The monomer–dimer gas on a three-dimensional net with coordination 4 and 5

The infinite net has sites A, B and C in each cell (r₁,r₂,r₃). The bonds are A–B, A–B(0,1,0), A–C, A–C(0,1,−1), B–B(0,0,1), B–C(−1,0,0), C–C(0,0,1) and their translates, where a bare letter means cell 0. Dimers cover bonds, no two sharing a site, with activity z = 1. Bound the pressure p = lim (ln Z)/N per site.

Bounds are rounded outwards (lower ones down, upper ones up), and the gaps between them come from the printed numbers.

By Heilmann–Lieb the matching polynomial's roots are real, with squares x ≤ 4(5 − 1) = 16. So p is the mean of g(x) = ½ ln(1 + x), whose derivatives alternate in sign. By Godsil, ⟨xᵏ⟩ counts closed walks of length 2k on the tree of self-avoiding paths.

From A, the paths of 1, 2, … steps number 4, 16, 60, 216, 780, and the closed walks of 2, 4, … steps 4, 4² + 4×4 = 32, 4³ + 2×4×16 + 4×4² + 60 = 316, then 3452 and 39988.
From B or C, the paths of 1, 2, … steps number 5, 18, 66, 242, 880, and the closed walks of 2, 4, … steps 5, 5² + 2×3 + 3×4 = 43, 5³ + 2×5×18 + 2×3² + 3×4² + 66 = 437, then 4833 and 56283.
With one ring of 4 bonds per cell, the mean first departs from that on the tree of all non-reversing paths at k = 4: 13126/3 − 8×1/3 = 13118/3.

For k = 0, 1, …, the moments mₖ = ⟨xᵏ⟩ begin 1, 14/3, 118/3, 1190/3, 13118/3, 152554/3, 1838794/3, 7580258. The means of (16 − x)xᵏ begin 34/3, 106/3, 698/3, 1974, 57334/3, 200690.

A Gauss, Radau or Lobatto rule replaces the spectrum by a few weighted nodes with the same moments up to order K, fixing none, one or both ends of x's range as nodes. The others are the roots of a polynomial that is orthogonal under the weight which vanishes at those ends. The rule integrates a Hermite interpolant of g, whose remainder has one sign, so rules with a node at 0 give lower bounds and the others upper bounds.
K = 1: Lobatto gives (17/24) g(0) + (7/24) g(16), so p ≥ 0.413.
   Gauss gives g(14/3), so p ≤ 0.868.
K = 2: Radau gives (79/177) g(0) + (98/177) g(59/7), so p ≥ 0.621.
   Radau gives (578/657) g(53/17) + (79/657) g(16) ≈ 0.623 + 0.170, so p ≤ 0.793.
K = 3: Lobatto gives (781/2094) g(0) + 0.5699 g(349/53) + (57/998) g(16) ≈ 0 + 0.577 + 0.081, so p ≥ 0.658.
   Gauss, from the roots of 79x² − 959x + 1368, gives 0.6588 g(1.651) + 0.3412 g(10.49) ≈ 0.321 + 0.417, so p ≤ 0.738.
K = 4: Radau, from the roots of 171x² − 2702x + 8239, gives 0.28592 g(0) + 0.48624 g(4.127) + 0.22784 g(11.67) ≈ 0 + 0.397 + 0.289, so p ≥ 0.686.
   Radau, from the roots of 781x² − 7960x + 8783, gives 0.5826 g(1.259) + 0.3884 g(8.933) + 0.02895 g(16) ≈ 0.2374 + 0.4459 + 0.0410, so p ≤ 0.725.
K = 5: Lobatto, from the roots of 17566x² − 242981x + 618631, gives 0.25387 g(0) + 0.45436 g(3.364) + 0.27662 g(10.47) + 0.015146 g(16) ≈ 0 + 0.335 + 0.337 + 0.021, so p ≥ 0.693.
   Gauss, from the roots of 14134x³ − 274881x² + 1306739x − 892616, gives 0.4726 g(0.8179) + 0.3660 g(6.224) + 0.16138 g(12.406) ≈ 0.1412 + 0.3619 + 0.2094, so p ≤ 0.713.
K = 6: Radau, from the roots of 223154x³ − 5156034x² + 33526535x − 53413203, gives 0.2105 g(0) + 0.38867 g(2.366) + 0.28166 g(7.848) + 0.11920 g(12.89) ≈ 0 + 0.2359 + 0.3070 + 0.1568, so p ≥ 0.6997.
   Radau, from the roots of 1884634x³ − 32925478x² + 136252509x − 77105437, gives 0.42965 g(0.67031) + 0.357863 g(5.3136) + 0.204416 g(11.487) + 0.00806782 g(16) ≈ 0.11021 + 0.32972 + 0.25804 + 0.01143, so p ≤ 0.7094.

Gaps are relative to the last row's midpoint, p ≈ 0.704, and some odd K are skipped.
K | p ≥ | p ≤ | gap/p
6 | 0.6997 | 0.7094 | 1.4%
7 | 0.7013 | 0.7065 | 0.74%
8 | 0.7029 | 0.7057 | 0.40%
10 | 0.70378 | 0.70458 | 0.11%
12 | 0.70403 | 0.70428 | 0.036%
13 | 0.70407 | 0.70421 | 0.020%
These rules and 13 exact moments took 2 s. The Mayer series begins 7/3 − 59/6 + 595/9 − 6559/12 ≈ −488.0, with growing terms. Over a range of z, K = 8 gives:
z | p ≥ | p ≤
1/4 | 0.329182 | 0.329214
1/2 | 0.49664 | 0.49704
1 | 0.7029 | 0.7057
2 | 0.940 | 0.952
4 | 1.199 | 1.230
10 | 1.562 | 1.635

The covered share of the sites is ρ = ⟨zx/(1 + zx)⟩. Its derivatives in x alternate too, and the rules without the top node are Padé approximants. These are the first few.
ρ ≤ 14z/(3 + 14z) ≤ 0.8236
ρ ≥ 98z/(21 + 177z) ≥ 0.4949
ρ ≤ (1106z + 4104z²)/(237 + 2877z + 4104z²) ≤ 0.7219
ρ ≥ (2394z + 17650z²)/(513 + 8106z + 24717z²) ≥ 0.6012
ρ ≤ (197876z + 2180522z² + 2677848z³)/(42402 + 824643z + 3920217z² + 2677848z³) ≤ 0.6774
K = 13 gives 0.64993 ≤ ρ ≤ 0.65089. The Bethe approximation, which ignores rings, gives p ≈ 0.70408, and that is not excluded by the bounds.